The order of the low levels of two electrons on charges 1/2, 3/2, 1/2, 1/2 and 1/2 (centred square, R = 2.5 bohr)

Two electrons move in the continuum around fixed point charges: X(2), X(3), X(4) and X(5) go round a square, at a distance R from X(1) at its centre, where R = 2.5. In atomic units Ĥ = h₁ + h₂ + 1/r₁₂, with h = −∇²/2 − (1/2)/r_X(1) − (3/2)/r_X(2) − (1/2)/r_X(3) − (1/2)/r_X(4) − (1/2)/r_X(5). Energies omit the Coulomb energy among the centres, 3·(1/4)/2.5 + (3/4)/2.5 + 2·(1/4)/3.536 + 2·(3/4)/3.536 + (1/4)/5 + (3/4)/5 ≈ 1.366. The point group is C2v, with X(1) at (0, 0, −0.71), X(2) at (0, 0, 1.79), X(3) at (0, 2.50, −0.71) and X(4) at (0, 0, −3.21) and the others placed by symmetry. Levels are numbered 1¹A₁, 2¹A₁, … in each sector. How much of their order can be proved?

Bounds are rounded outwards (lower ones down, upper ones up). Gaps come from the printed numbers.

The states of h below −0.309 are counted by the eigenvalues above 1 of its Birman–Schwinger kernel. Expanding that in 1425 Sturmians, with a bound on the rest, shows that eigenvalue number 28 is at most 0.972, so there are only 27: 12×a₁ + 6×b₂ + 6×b₁ + 3×a₂. Gaussian orbitals |i⟩ approximate those, and 2×b₁ + 4×a₁ + b₂ more allow for correlation. Bounds on their residuals prove h ≥ Σ eᵢ|i⟩⟨i| − 0.309(1 − P), where P projects on all 34. These are the main ones used below, with their radius about the centre of charge, their mean inverse distance from each kind of centre (which shows where they sit) and their e:

orbital | √⟨r²⟩ | ⟨1/r_X(1)⟩ | ⟨1/r_X(2)⟩ | ⟨1/r_X(3)⟩ | ⟨1/r_X(4)⟩ | e
1a₁ | 2.00 | 0.43 | 1.46 | 0.29 | 0.21 | −1.7223
2a₁ | 2.22 | 0.74 | 0.46 | 0.40 | 0.40 | −1.1400
1b₂ | 2.85 | 0.41 | 0.37 | 0.46 | 0.26 | −0.9247
1b₁ | 2.95 | 0.39 | 0.42 | 0.29 | 0.24 | −0.8101
3a₁ | 3.5 | 0.41 | 0.33 | 0.30 | 0.62 | −0.7537
4a₁ | 3.8 | 0.36 | 0.37 | 0.32 | 0.21 | −0.7146
2b₂ | 3.6 | 0.31 | 0.37 | 0.32 | 0.25 | −0.6459
5a₁ | 4.2 | 0.31 | 0.35 | 0.31 | 0.21 | −0.5977

Without repulsion a configuration has its bare energy, the sum of its e. A state with an electron outside P is only known to lie above −1.7223 − 0.309 = −2.0313, a ceiling on every bound from these orbitals. Bazley's projection restores part of the repulsion: by Cauchy–Schwarz, 1/r₁₂ is at least the operator that is (Q r₁₂ Q)⁻¹ on a set Q of configurations and 0 elsewhere, so that replacement lowers every level. Here Q holds all 1156 products, and the true Ĥ in the same space gives upper bounds (41 s). Each gap is relative to the level's distance below the one-electron ion at −1.721.

level | leading configuration (uncertified) | its bare energy | lower | upper | gap
1¹A₁ | (1a₁)² 73% | −1.7223 − 1.7223 = −3.4446 | −2.742 | −2.706 | 3.7%
1³A₁ | 1a₁ 2a₁ 94% | −1.7223 − 1.1400 = −2.8623 | −2.539 | −2.533 | 0.74%
2¹A₁ | 1a₁ 2a₁ 60% | −1.7223 − 1.1400 = −2.8623 | −2.459 | −2.432 | 3.8%
1³B₂ | 1a₁ 1b₂ 93% | −1.7223 − 0.9247 = −2.6470 | −2.340 | −2.330 | 1.6%
1¹B₂ | 1a₁ 1b₂ 87% | −1.7223 − 0.9247 = −2.6470 | −2.326 | −2.314 | 2.0%
2³A₁ | 1a₁ 3a₁ 85% | −1.7223 − 0.7537 = −2.4760 | −2.221 | −2.213 | 1.6%
1³B₁ | 1a₁ 1b₁ 84% | −1.7223 − 0.8101 = −2.5324 | −2.208 | −2.202 | 1.2%
1¹B₁ | 1a₁ 1b₁ 74% | −1.7223 − 0.8101 = −2.5324 | −2.192 | −2.184 | 1.7%
3¹A₁ | 1a₁ 3a₁ 57% | −1.7223 − 0.7537 = −2.4760 | −2.188 | −2.170 | 4.0%
3³A₁ | 1a₁ 4a₁ 80% | −1.7223 − 0.7146 = −2.4369 | −2.153 | −2.146 | 1.6%
4¹A₁ | 1a₁ 4a₁ 62% | −1.7223 − 0.7146 = −2.4369 | −2.140 | −2.129 | 2.7%
2³B₂ | 1a₁ 2b₂ 75% | −1.7223 − 0.6459 = −2.3682 | −2.079 | −2.071 | 2.3%
2¹B₂ | 1a₁ 2b₂ 63% | −1.7223 − 0.6459 = −2.3682 | −2.064 | −2.053 | 3.3%
4³A₁ | 1a₁ 5a₁ 79% | −1.7223 − 0.5977 = −2.3200 | −2.058 | −2.051 | 2.1%

The same calculation puts every other level at −2.047 or above, so exactly 7·1 + 7·3 = 28 states lie lower, counting each level's spin and spatial degeneracy. The proved order is 1¹A₁ < 1³A₁ < 2¹A₁ < 1³B₂ < 1¹B₂ < 2³A₁ < 1³B₁ < {1¹B₁, 3¹A₁} < 3³A₁ < 4¹A₁ < 2³B₂ < {2¹B₂, 4³A₁}, with overlapping enclosures in braces. Repulsion puts 2³A₁ below 1¹B₁, although 1a₁ 3a₁ starts 0.0564 above 1a₁ 1b₁.

Separate Temple–Lehmann bounds with correlated Gaussians narrow 1¹A₁ to [−2.7108311, −2.7107923], 1³A₁ to [−2.5341772, −2.5341356], 2¹A₁ to [−2.43661, −2.43635] and 1³B₂ to [−2.3329567, −2.3328886].

Where one configuration makes up at least half of both a triplet and a singlet of the same symmetry, the best of these enclosures test Hund's rule. The means are those of the pure configuration in each spin:

configuration | levels | ⟨r₁₂⟩ | ⟨1/r₁₂⟩ | singlet − triplet | lower level
1a₁ 2a₁ | 1³A₁, 2¹A₁ | 3.25, 2.97 | 0.353, 0.464 | [0.0975256, 0.0978272] | triplet
1a₁ 1b₂ | 1³B₂, 1¹B₂ | 3.36, 3.19 | 0.343, 0.389 | [0.0068886, 0.0189567] | triplet
1a₁ 3a₁ | 2³A₁, 3¹A₁ | 4.42, 4.33 | 0.281, 0.330 | [0.025, 0.051] | triplet
1a₁ 1b₁ | 1³B₁, 1¹B₁ | 3.15, 2.93 | 0.375, 0.441 | [0.010, 0.024] | triplet
1a₁ 4a₁ | 3³A₁, 4¹A₁ | 3.65, 3.57 | 0.321, 0.372 | [0.006, 0.024] | triplet
1a₁ 2b₂ | 2³B₂, 2¹B₂ | 3.73, 3.61 | 0.333, 0.382 | [0.007, 0.026] | triplet